Casimir inequalities for a spin-½ Heisenberg strip with two sites, one triangle and one square per cell

Each cell n ∈ ℤ has spins aₙ and bₙ of length ½ (ħ = 1), and

H = Σₙ [−aₙ·bₙ − aₙ·aₙ₊₁ + aₙ·aₙ₊₂ − bₙ·bₙ₊₂].

Bound the ground-state energy per cell, e, in exact rationals by adding angular momenta.

Bounds and percentage ranges are rounded outwards (lower ends down, upper ends up), but a fraction's decimal after ≈ is rounded to the nearest. The gap and percentages come from the printed bounds.

Averaged over n, let x = ⟨aₙ·bₙ⟩, y = ⟨aₙ·aₙ₊₁⟩, z = ⟨aₙ·aₙ₊₂⟩ and u = ⟨bₙ·bₙ₊₂⟩, so that e = −x − y + z − u. A block here is two groups of spins, with one coupling inside each and one between them. The pairs in a group of total length A add up to [A(A + 1) − Σs(s + 1)]/2, and groups of lengths A ≥ B have a scalar product in [−B(A + 1), AB]. A block's lowest level, averaged over its images under the lattice's symmetries, is a linear inequality on the means, and a linear program combines these.

Single bonds give x ≤ 1/4, y ≤ 1/4, z ≥ −3/4 and u ≤ 1/4, so e ≥ −1/4 − 1/4 − 3/4 − 1/4 = −3/2 = −1.5.

Blocks of three spins:
- With a₁ + a₃ of length 0 or 1, −2 a₂·(a₁ + a₃) + a₁·a₃ is at least 0 − 3/4 = −3/4 or −1 + 1/4 = −3/4, so −4y + z ≥ −3/4 (the last optimum had −7/4).
- a₃·(a₁ + a₅) ≥ −½×(1 + 1), so z ≥ −1/2 (was −3/4).
Then e = −x + (1/4)(−4y + z) + (3/4)z − u ≥ −1/4 − 3/16 − 3/8 − 1/4 = −17/16 = −1.0625. An optimal point is x = 1/4, y = 1/16, z = −1/2, u = 1/4. Such blocks of four, five or six gain nothing in x, y, z and u alone.

Bring in the uncoupled p = ⟨aₙ·bₙ₊₂ + bₙ·aₙ₊₂⟩/2, which must cancel in the end:
- With a₁ + a₃ of length 0 or 1, −2 b₁·(a₁ + a₃) + a₁·a₃ is at least 0 − 3/4 = −3/4 or −1 + 1/4 = −3/4, so −2x + z − 2p ≥ −3/4.
- With b₁ + a₃ of length 0 or 1, −2 b₃·(b₁ + a₃) + b₁·a₃ is at least 0 − 3/4 = −3/4 or −1 + 1/4 = −3/4, so −2x − 2u + p ≥ −3/4.
Then e = (1/6)(−2x + z − 2p) + (1/3)(−2x − 2u + p) + (1/4)(−4y + z) + (7/12)z − (1/3)u ≥ −1/8 − 1/4 − 3/16 − 7/24 − 1/12 = −15/16 = −0.9375. An optimal point is x = 1/8, y = 1/16, z = −1/2, u = 1/4, p = 0.

Bring in the uncoupled q = ⟨bₙ·bₙ₊₄⟩, which must cancel in the end:
- With b₁ + a₃ + b₅ of length ½ or 3/2, −3 b₃·(b₁ + a₃ + b₅) + b₁·a₃ + b₁·b₅ + a₃·b₅ is at least −3/4 − 3/4 = −3/2 or −9/4 + 3/4 = −3/2, so −3x − 6u + 2p + q ≥ −3/2.
- b₁·b₅ ≤ ½×½, so q ≤ 1/4.
Then e = (3/16)(−2x + z − 2p) + (1/8)(−2x − 2u + p) + (1/8)(−3x − 6u + 2p + q) + (1/4)(−4y + z) + (9/16)z − (1/8)q ≥ −9/64 − 3/32 − 3/16 − 3/16 − 9/32 − 1/32 = −59/64 ≈ −0.9219. An optimal point is x = 5/32, y = 1/16, z = −1/2, u = 13/64, p = −1/32, q = 1/4.

All two-group blocks of up to six among nine consecutive spins (ordered a₁, b₁, a₂, …), with 13 unknowns, give e ≥ −0.9193 from 8 inequalities, a separate certificate that is not printed. The uncoupled p and q were picked with hindsight, by trying subsets of the means in this program's certificate.

From above, take products of blocks in which two groups at full length are coupled to their least total spin. The projection theorem gives the moments, and a bond between blocks has their product. Periods of 1, 2, 3 and 4 cells were searched.
- Single spins, repeated every cell: point a₁, b₁ up. Then x = 1/4, y = 1/4, z = 1/4 and u = 1/4, so e ≤ −1/2 = −0.5.
- Pairs, repeated every four cells: couple a₁ with a₃ to a singlet, so that ⟨a₁·a₃⟩ = −3/4; likewise a₂ with a₄; point b₁, b₂, b₃, b₄ up. Then x = 0, y = 0, z = (−2×3/4 + 2×0)/4 = −3/8 and u = 1/4, so e ≤ −5/8 = −0.625.
- Up to four spins, repeated every three cells: couple a₁ + a₅ (spin 1) with a₃ to total spin ½, pointing up, so that, for example, ⟨a₁·a₃⟩ = −1/2, ⟨aᶻ₁⟩ = 1/3 and ⟨aᶻ₃⟩ = −1/6; point b₁, b₂, b₃ up. Then x = (2×1/6 − 1/12)/3 = 1/12, y = (1/9 − 2×1/18)/3 = 0, z = (−2×1/2 + 1/9)/3 = −8/27 and u = 1/4, so e ≤ −17/27 ≈ −0.6296.

Numerically, weighted clusters of 13 spins certify e ≥ −0.819 (8 s for the best cluster tried), and a matrix-product state of bond dimension 32 certifies e ≤ −0.766 (2 s). The gap between the rational bounds −0.9193 (from all two-group blocks) and −17/27 is 0.290, about 38% of |e| ≈ 0.766. By the numerical bounds, the rational lower bound's own error is 34 to 53% of that gap.

The matrix-product state has x = 0.1055, y = 0.0364, z = −0.3934, u = 0.2308, p = −0.0057 and q = 0.2383 (uncertified). Its excess over −59/64, which includes its own error, is the sum of each inequality's slack times its multiplier:

inequality | slack | multiplier | product
−2x + z − 2p ≥ −3/4 | 0.1570 | 3/16 | 0.0294
−2x − 2u + p ≥ −3/4 | 0.0717 | 1/8 | 0.0090
−3x − 6u + 2p + q ≥ −3/2 | 0.0256 | 1/8 | 0.0032
−4y + z ≥ −3/4 | 0.2110 | 1/4 | 0.0528
z ≥ −1/2 | 0.1066 | 9/16 | 0.0600
q ≤ 1/4 | 0.0117 | 1/8 | 0.0015

These products, from the rounded means, add up to 0.1559.